Relaxation rate of a facilitated spin chain

In equilibrium the sites of an infinite chain independently hold 0 or 1, with probabilities 1/3 and 2/3. Site i is redrawn at rate 1 if at least one of the sets {i − 2, i + 1}, {i − 1, i + 1}, {i − 1, i + 2} and {i + 1, i + 2} holds only 1's, and is frozen otherwise. Bound the generator's gap Δ.

All bounds are rounded outwards (lower ones down, upper ones up). The percentage width comes from the printed bounds, as does the percentage after “at least”, which is rounded down.

Minus the generator is H = Σhᵢ, where hᵢ = g(1 − average over site i), and the rate g depends on the context, which is written with a dot for that site. A site with 11 on its right is always mobile, so that string can spread to free any site, and only constants are invariant.

On 2 free sites (in parentheses) between fixed ones, the nonzero blocks of H are
00(00,01,10,11)11 (and 1 more with this spectrum): [[2,−2,0,0], [−1,3,0,−2], [0,0,2,−2], [0,−1,−1,2]]/3, characteristic polynomial x(x − 1)(3x² − 6x + 2), eigenvalues 0, (3 − √3)/3, 1, (3 + √3)/3
00(01,10,11)10 (and 4 more with this spectrum): [[2,0,−2], [0,2,−2], [−1,−1,2]]/3, eigenvalues 0, 2/3, 4/3
00(10,11)01 (and 3 more with this spectrum): [[2,−2], [−1,1]]/3, eigenvalues 0, 1
01(00,01,10,11)10 (and 3 more with this spectrum): [[4,−2,−2,0], [−1,3,0,−2], [−1,0,3,−2], [0,−1,−1,2]]/3, eigenvalues 0, 1 (×2), 2

On 3 free sites, the slowest blocks of H are
00(000,001,010,011,100,101,110,111)11: [[2,−2,0,0,0,0,0,0], [−1,3,0,−2,0,0,0,0], [0,0,2,−2,0,0,0,0], [0,−1,−1,4,0,0,0,−2], [0,0,0,0,4,−2,−2,0], [0,0,0,0,−1,3,0,−2], [0,0,0,0,−1,0,3,−2], [0,0,0,−1,0,−1,−1,3]]/3, characteristic polynomial x(x − 1)²(9x² − 21x + 8)(9x³ − 33x² + 32x − 6), eigenvalues 0, 0.245, (7 − √17)/6, 1 (×2), 1.25, …
10(000,001,010,011,100,101,110,111)11: [[2,−2,0,0,0,0,0,0], [−1,3,0,−2,0,0,0,0], [0,0,4,−2,0,0,−2,0], [0,−1,−1,4,0,0,0,−2], [0,0,0,0,4,−2,−2,0], [0,0,0,0,−1,3,0,−2], [0,0,−1,0,−1,0,4,−2], [0,0,0,−1,0,−1,−1,3]]/3, characteristic polynomial x(x − 1)(81x⁶ − 648x⁵ + 2043x⁴ − 3216x³ + 2622x² − 1020x + 140), eigenvalues 0, 0.286, 0.742, 1, 1.23, …

Upper bounds. A test function Σₓe^(ikx)uₓ gives Δ ≤ f/S, its Dirichlet form over its variance, per site. Below, [w] is 1 where the string w occurs and 0 elsewhere. For u = [000000] at k = 0, f sums probability × rate × |change|² over one direction of each move that contributes: 00000(1→0)11 8/6561 × 1/3 × 1. S is the Fourier sum of the covariances at all distances, and both come from unrounded values. The best few distinct bounds from each length of string, with k the best multiple of π/2 or π/3 for each u:
u | mean | covariance at distance 0, 1, … | k | S | f | Δ ≤
[0] | 1/3 | 2/9 | 0 | 2/9 | 128/729 | 64/81
[00] | 1/9 | 8/81, 2/81 | 0 | 4/27 | 56/729 | 14/27
[10] | 2/9 | 14/81, −4/81 | π | 22/81 | 56/243 | 28/33
[000] | 1/27 | 26/729, 8/729, 2/729 | 0 | 46/729 | 8/729 | 4/23
[100] | 2/27 | 50/729, −4/729, −4/729 | π/2 | 58/729 | 16/243 | 24/29
[0000] | 1/81 | 80/6561, 26/6561, 8/6561, 2/6561 | 0 | 152/6561 | 8/2187 | 3/19
[00000] | 1/243 | 242/59049, 80/59049, 26/59049, 8/59049, … | 0 | 158/19683 | 8/6561 | 12/79
[000000] | 1/729 | 0.00137, 0.000455, 80/531441, 26/531441, … | 0 | 1444/531441 | 8/19683 | 54/361
Optimizing u on 2, 3, 7, 9 sites (2, 4, 64, 256 parameters, 0.4 s) gives Δ ≤ 14/27, 0.171, 0.0957, 0.0859 at k = 0.

Lower bounds. Let εₘ be the least nonzero level of m consecutive terms with the worst fixed boundary. Terms more than 2 apart commute, so their products are ≥ 0, and ‖h‖ ≤ 1. Squaring the block and adding its translates, as Knabe did, then gives Δ ≥ (mεₘ − 2²)/(m − 2), which no length below makes positive. More flexibly, a semidefinite program makes Σᵢⱼhᵢhⱼ/(m − |i − j|) − γΣhᵢ/m + Y⊗1 − 1⊗Y ≥ 0 on the block, where Y acts on the excited states of m − 1 terms, within each class of strings that they connect. Over all translates Y cancels and only distant products are missing, so H² ≥ γH and Δ ≥ γ.
m | largest matrix | εₘ ≥ | that boundary | unknowns in Y | γ | seconds
3 | 8 | 0.2454 | 00…11 | 55 | fails (≈ −0.11) | 0.06
4 | 16 | 0.1729 | 00…11 | 267 | 0.0147 | 0.2
5 | 32 | 0.1379 | 00…11 | 1172 | 0.0510 | 0.9
6 | 64 | 0.1179 | 00…11 | 4913 | 0.0589 | 30
7 | 128 | 0.1054 | 00…11 | – | not run | 0.1
8 | 256 | 0.0971 | 00…11 | – | not run | 0.4

What mattered at m = 5. Each version of that inequality is limited by a worst block state (uncertified), whose products at distance 0, 1, … add up to about the best γ, in units of its energy. With Y = 0 it has 21, 31, 28, 11, 9% of its energy on successive terms, whereas Y forces equal shares.
version | % of its energy in the leading contexts | products by distance | γ
Y = 0 | 00·11: 77, 01·11: 11, 01·01: 4, 11·11: 4, the rest: 4 | 1.000, −0.525, −0.707, 0.032, 0.003 | none
no products beyond distance 2 | 00·11: 72, 01·01: 7, 11·01: 6, 01·11: 4, the rest: 11 | 1.000, −0.466, −0.597 | none
full | 00·11: 86, 01·01: 6, 01·11: 2, 11·11: 2, the rest: 4 | 1.0000, −0.5696, −0.4252, 0.0352, 0.0107 | 0.0510

So 0.0589 ≤ Δ ≤ 0.0859, a width of 31% of the upper bound. The level ε₈ exceeds Δ by at least 13%.